Boundary terms in a cluster bound for the infinite-U Hubbard model on the hexagonal close-packed lattice at n = 2/3

Spin-½ electrons move on an infinite three-dimensional lattice with sites A and B in each cell, and the operators c are projected so that no site is doubly occupied. Each cell's bonds, with the far end's cell offset in brackets, are of two types:
  α: A–B, B–A(1,0,0), B–A(0,1,0), B–A(0,0,1), B–A(1,0,1), B–A(0,1,1)
  β: A–A(1,0,0), B–B(1,0,0), A–A(0,1,0), B–B(0,1,0), A–A(1,−1,0), B–B(1,−1,0)
Each site has twelve bonds.

  H = −Σ_bonds t T_ij,

with T_ij = Σ_σ (c†_iσ c_jσ + h.c.) and n_i = n_i↑ + n_i↓. Here t = 1. There are n = 2/3 electrons per site, or 4/3 per cell, and e is the ground-state energy per site.

Take the cluster A011 B100 A101 B101 A111 A201, with sites numbered 1 to 6 in that order. Sites are named by position, so B100 is site B of cell (1,0,0). Which equalities between the means of equivalent operators raise its lower bound on e most, once the weights of H's own terms are optimized?

Bounds are rounded outwards (lower ones down, upper ones up). Gaps and percentages come from the printed numbers.

Averaging a ground state over the lattice's symmetries keeps its energy and gives equivalent terms equal means. All sites are equivalent. So if a cluster operator h has the same total coefficient, for each type of term, as one cell of H − μ Σ n_i, then 2e − (4/3)μ = ⟨h⟩, which is at least the lowest level λ of h over all sectors of particle number and Sᶻ. Each bound has its own best μ, and a cluster's means refer to a mixture of the lowest states of h with the right density. The cluster has the bonds α 23 25 26 34 45 46, β 13 15 35 36 56. Equal weights give
  h = −(T_23 + T_25 + T_26 + T_34 + T_45 + T_46) − 1.2(T_13 + T_15 + T_35 + T_36 + T_56) − μ[(1/3)(n_1 + n_2 + n_3 + n_4 + n_5 + n_6)],
and e ≥ −2.6475 at μ ≈ 3.06. The largest sector has 90 states. Some of the means that should agree are (uncertified)
  T_23 0.350, T_26 0.415;
  T_13 0.374, T_35 0.625, T_36 0.591;
  n_1 0.844, n_2 0.786, n_3 0.516, n_6 0.552.
The optimized weights, at μ = 4.55, round to
  h = −4.45(T_23 + T_25 + T_34 + T_45)/4 − 1.55(T_26 + T_46)/2 − 2.19(T_13 + T_15)/2 − 0.41 T_35 − 3.4(T_36 + T_56)/2 − 0.33 n_1 − 1.18(n_2 + n_4)/2 − 5.35(n_3 + n_5)/2 − 2.24 n_6.
With 0, 1, 2, … electrons the lowest levels are about 0.00, −6.37, −10.46, −10.827, −10.847, −10.819, −9.10. The proved minimum gives e ≥ [−10.8467 + 4.55 × 4/3]/2 ≥ −2.3901. A separate certificate, not shown, has less rounded coefficients, and its own minimum over all particle numbers gives −2.3871.

Upper bounds come from trial states. Uncorrelated sites, filled at random, have energy 0. A Fermi sea with one fixed spin direction on each site (a net spin of 0.33 per site) gives e ≤ −1.0508. Separate rods holding 5/9 of the bonds, in matrix-product states of bond dimension 120, give e ≤ −1.0289. A gap is the distance from a lower bound to −1.0508, relative to the energy 1.0508 gained over the uncorrelated sites.

If operators F and G are equivalent in the lattice, a multiple of F − G may be added to h, and the best one forces ⟨F⟩ = ⟨G⟩. Below, operators are averaged over the permutations generated by (3 5) and (2 4). We write S_i for the spin at i and S_ij = ½ c†_i σ c_j + h.c. (σ being the Pauli matrices). For the five types of operator whose means disagree most, among simple ones on up to three orbitals, imposing just the most violated relation gives
  S_1·S_3 − S_3·S_5, with mean 0.252: e ≥ −2.2902;
  n_3 S_5·S_6 − n_6 S_3·S_5, with mean 0.141: e ≥ −2.3445;
  n_2 S_3·S_6 − n_2 S_3·S_5, with mean 0.132: e ≥ −2.3400;
  S_1·S_35 − S_3·S_15, with mean 0.125: e ≥ −2.3062;
  n_3 S_1·S_5 − n_1 S_3·S_5, with mean 0.116: e ≥ −2.3388.
Each step below makes such trials and keeps the best, reoptimizing all coefficients. An arrow is a translation, and ~ another symmetry.
step | F | G | their sites | ⟨F⟩, ⟨G⟩ before | both after | lower bound | its rise as a share of the starting gap
1 | S_1·S_3 | S_3·S_5 | A011 A101 ~ A101 A111 | −0.045, −0.297 | −0.148 | −2.2902 | 7.3%
2 | S_1·S_35 | S_3·S_15 | A011 A101 A111 ~ A101 A011 A111 | −0.080, −0.185 | −0.142 | −2.2637 | 2.0%
3 | S_6·S_35 | S_3·S_56 | A201 A101 A111 ~ A101 A111 A201 | −0.100, −0.141 | −0.125 | −2.2522 | 0.9%
4 | n_6 S_2·S_3 | n_3 S_2·S_6 | A201 B100 A101 ~ A101 B100 A201 | 0.008, −0.052 | −0.002 | −2.2451 | 0.5%
5 | n_3 n_5 | n_1 n_3 | A101 A111 ~ A011 A101 | 0.410, 0.382 | 0.406 | −2.2400 | 0.4%
6 | S_6·S_23 | S_3·S_26 | A201 B100 A101 ~ A101 B100 A201 | −0.099, −0.111 | −0.103 | −2.2370 | 0.2%
7 | n_3 T_25 | n_3 T_26 | A101 B100 A111 ~ A101 B100 A201 | 0.237, 0.227 | 0.233 | −2.2361 | 0.1%
8 | n_2 S_3·S_6 | n_2 S_3·S_5 | B100 A101 A201 ~ B100 A101 A111 | −0.032, −0.040 | −0.036 | −2.2357 | 0.03%

At step 3 the largest mismatch, 0.081 between S_6·S_24 and S_3·S_24, would have gained 0.0064, against 0.0115 for the one kept.

Optimizing the weights of H's terms imposes 6 relations and gives −2.3871. Whole families add to that:
family | more relations | lower bound | share of that gap closed
+ S_i·S_j | 3 | −2.2760 | 8.3%
+ S_k·S_ij | 7 | −2.2771 | 8.2%
+ n_k S_i·S_j | 7 | −2.2965 | 6.8%
+ n_i n_j | 3 | −2.3422 | 3.4%
+ n_k T_ij | 7 | −2.3531 | 2.5%
+ n_k n_i n_j | 2 | −2.3617 | 1.9%
+ the families on up to two orbitals together | 6 | −2.2718 | 8.6%
+ the families on up to three orbitals together | 29 | −2.2302 | 12%
The single families' largest mismatches at the optimized weights are S_1·S_3 −0.045 against S_3·S_5 −0.297; S_1·S_35 −0.103 against S_3·S_15 −0.228; n_3 S_5·S_6 −0.006 against n_6 S_3·S_5 −0.147; n_3 n_5 0.431 against n_1 n_3 0.373; n_1 T_35 0.366 against n_3 T_15 0.322; n_2 n_4 n_6 0.177 against n_2 n_3 n_4 0.147.
The last row took 0.4 s from a warm start, and the eight chosen relations reach 96% of its gain over their starting point.

The gap 1.1794 of the best bound splits among the terms of H by the difference of their uncertified means:
term | coefficient per site | mean in the bound | in the best trial state | part of the gap
T_ij on α bonds | −3 | 0.3588 | 0.1751 | 0.551
T_ij on β bonds | −3 | 0.3846 | 0.1752 | 0.628

Result: −2.2302 ≤ e ≤ −1.0508, a gap of 112%. The lower bound comes from adding the families on up to three orbitals together, by a separate certificate that is not shown.